Adding strictly correlated electrons to 7 sites of a triangular lattice

A finite lattice model has any number of electrons, at most one per site. Along two unit vectors at 60°, the sites are A (1,0), B (0,1), C (4,0), D (5,0), E (4,1), F (5,1), G (3,2):

   A     C D
  B       E F
         G

The softened Coulomb pair energy 120/(r + 1) is rounded to w = 60, 44, 40, 30, 27, 26, 24, 21, 20 at squared distances r² = 1, 3, 4, 9, 12, 13, 16, 21, 25. For 0 ≤ x ≤ 0.8 the mean occupations are ρ = A 0.15, B x, C 0.75, D 0.45, E 0.65, F 0.2 + x, G 0.6. A plan is a mixture of configurations (lists of occupied sites) with these means, and V(x) is the least mean repulsion of any plan.

The pair energies are
   B  C  D  E  F  G
A 60 30 24 26 21 27
B    26 21 24 20 26
C       60 60 44 44
D          60 60 40
E             60 60
F                44

Lower bounds. For a potential u on the sites, let c be the least of repulsion minus summed u over the 128 configurations. Averaging over a plan gives V(x) ≥ c + Σ u_i ρ_i(x), a line of slope u_B + u_F. Each u below is optimal at the stated x, and a configuration that attains c is in brackets.
1. At x = 0, u = (54, 49, 120, 116, 136, 104, 104) has c = 110 − 306 = −196 (ADE) and Σuρ = 321.9 + 153x, so V ≥ 125.9 + 153x.
2. At x = 0.8, u = (100, 95, 174, 182, 204, 184, 173) has c = 216 − 639 = −423 (ADFG) and Σuρ = 500.6 + 279x, so V ≥ 77.6 + 279x.
3. Lines 1 and 2 cross at x ≈ 0.38, where u = (77, 70, 153, 160, 169, 148, 137) has c = 241 − 547 = −306 (ACEF) and Σuρ = 419.95 + 218x, so V ≥ 113.95 + 218x.
4. Lines 1 and 3 cross at x ≈ 0.18, where u = (75, 70, 141, 137, 157, 125, 125) has c = 110 − 369 = −259 (ADE) and Σuρ = 380.7 + 195x, so V ≥ 121.7 + 195x.
5. Lines 2 and 3 cross at x ≈ 0.60, where u = (78, 72, 154, 160, 180, 159, 150) has c = 210 − 541 = −331 (ACFG) and Σuρ = 438 + 231x, so V ≥ 107 + 231x.
6. Lines 3 and 4 cross at x ≈ 0.34, where u = (77, 70, 143, 139, 159, 127, 127) has c = 241 − 506 = −265 (ACEF) and Σuρ = 386.3 + 197x, so V ≥ 121.3 + 197x.
7. Lines 3 and 5 cross at x ≈ 0.53, where u = (78, 72, 154, 160, 169, 148, 139) has c = 210 − 519 = −309 (ACFG) and Σuρ = 422.05 + 220x, so V ≥ 113.05 + 220x.
8. Lines 2 and 5 cross at x ≈ 0.61, where u = (99, 93, 175, 181, 201, 180, 171) has c = 210 − 625 = −415 (ACFG) and Σuρ = 496.8 + 273x, so V ≥ 81.8 + 273x.
9. Lines 3 and 7 cross at x = 0.45, where u = (77, 71, 153, 160, 169, 148, 138) has c = 237 − 544 = −307 (ADEG) and Σuρ = 420.55 + 219x, so V ≥ 113.55 + 219x.

Upper bounds. At both ends, and wherever the highest line changes, a plan attains it:
x = 0: 0.2 CDG + 0.2 CE + 0.15 ADE + 0.15 CEG + 0.15 CFG + 0.1 DEG + 0.05 CEF costs 0.2·144 + 0.2·60 + 0.15·110 + 0.15·164 + 0.15·132 + 0.1·160 + 0.05·164 = 125.9.
Lines 1 and 4, x = 4.2/42 = 0.1: 0.25 CEG + 0.2 CDG + 0.15 ADE + 0.15 CEF + 0.15 CFG + 0.1 BDE costs 0.25·164 + 0.2·144 + 0.15·110 + 0.15·164 + 0.15·132 + 0.1·105 = 141.2.
Lines 4 and 6, x = 0.4/2 = 0.2: 0.2 BCEF + 0.2 CDG + 0.15 ADE + 0.15 CEG + 0.15 CFG + 0.1 DEG + 0.05 CEF costs 0.2·234 + 0.2·144 + 0.15·110 + 0.15·164 + 0.15·132 + 0.1·160 + 0.05·164 = 160.7.
Lines 6 and 3, x = 7.35/21 = 0.35: 0.35 BCEF + 0.2 CDG + 0.15 ADEG + 0.15 CFG + 0.1 DEG + 0.05 CEF costs 0.35·234 + 0.2·144 + 0.15·237 + 0.15·132 + 0.1·160 + 0.05·164 = 190.25.
Lines 3 and 9, x = 0.4: 0.4 BCEF + 0.15 ADEG + 0.15 CDG + 0.15 CFG + 0.1 DEG + 0.05 CDFG costs 0.4·234 + 0.15·237 + 0.15·144 + 0.15·132 + 0.1·160 + 0.05·292 = 201.15.
Lines 9 and 7, x = 0.5: 0.4 BCEF + 0.15 ADEG + 0.15 CDFG + 0.15 CFG + 0.1 BDEG + 0.05 CDG costs 0.4·234 + 0.15·237 + 0.15·292 + 0.15·132 + 0.1·231 + 0.05·144 = 223.05.
Lines 7 and 5, x = 6.05/11 = 0.55: 0.4 BCEF + 0.2 CDFG + 0.15 BDEG + 0.1 ADEG + 0.1 CFG + 0.05 ACFG costs 0.4·234 + 0.2·292 + 0.15·231 + 0.1·237 + 0.1·132 + 0.05·210 = 234.05.
Lines 5 and 8, x = 25.2/42 = 0.6: 0.4 BCEF + 0.2 BDEG + 0.2 CDFG + 0.1 ACFG + 0.05 ADFG + 0.05 CEFG costs 0.4·234 + 0.2·231 + 0.2·292 + 0.1·210 + 0.05·216 + 0.05·312 = 245.6.
Lines 8 and 2, x = 4.2/6 = 0.7: 0.4 BCEF + 0.2 BCDFG + 0.15 ADFG + 0.15 CEFG + 0.1 BDEG costs 0.4·234 + 0.2·385 + 0.15·216 + 0.15·312 + 0.1·231 = 272.9.
x = 0.8: 0.4 BCEF + 0.3 BCDFG + 0.1 AEFG + 0.1 BDEFG + 0.05 ADFG + 0.05 CEFG costs 0.4·234 + 0.3·385 + 0.1·238 + 0.1·415 + 0.05·216 + 0.05·312 = 300.8.
Mixing neighbouring plans attains it in between, so V is exact throughout. Its greatest sag below its end-to-end chord is 12.2, and relative to that the largest gap was 106% with 2 lines, 29% with 3, 6.5% with 4, 4.3% with 5 to 7 and 0.41% with 8.

At a kink two potentials are optimal, so their difference stops a combination of counts n from fluctuating:
x | slope | in every optimal plan
0.1 | 153 → 195 | n(ABCDEFG) = 3
0.2 | 195 → 197 | n(ACDEFG) = 3
0.35 | 197 → 218 | 21n(DF) + 10n(CEG) = 41
0.4 | 218 → 219 | n(BG) = 1
0.5 | 219 → 220 | n(ABCG) = 2
0.55 | 220 → 231 | n(EFG) = 2
0.6 | 231 → 273 | n(ABCDEFG) = 4
0.7 | 273 → 279 | 4n(F) + 3n(E) + 2n(BG) + n(AD) − n(C) = 8, and also n(DEF) = 2
For any bias b between 153 and 195, V(x) − bx is least at x = 0.1. Of the slope's overall rise of 126, the kinks where the total number is sharp carry 42 at x = 0.1 (three electrons) and 42 at x = 0.6 (four electrons).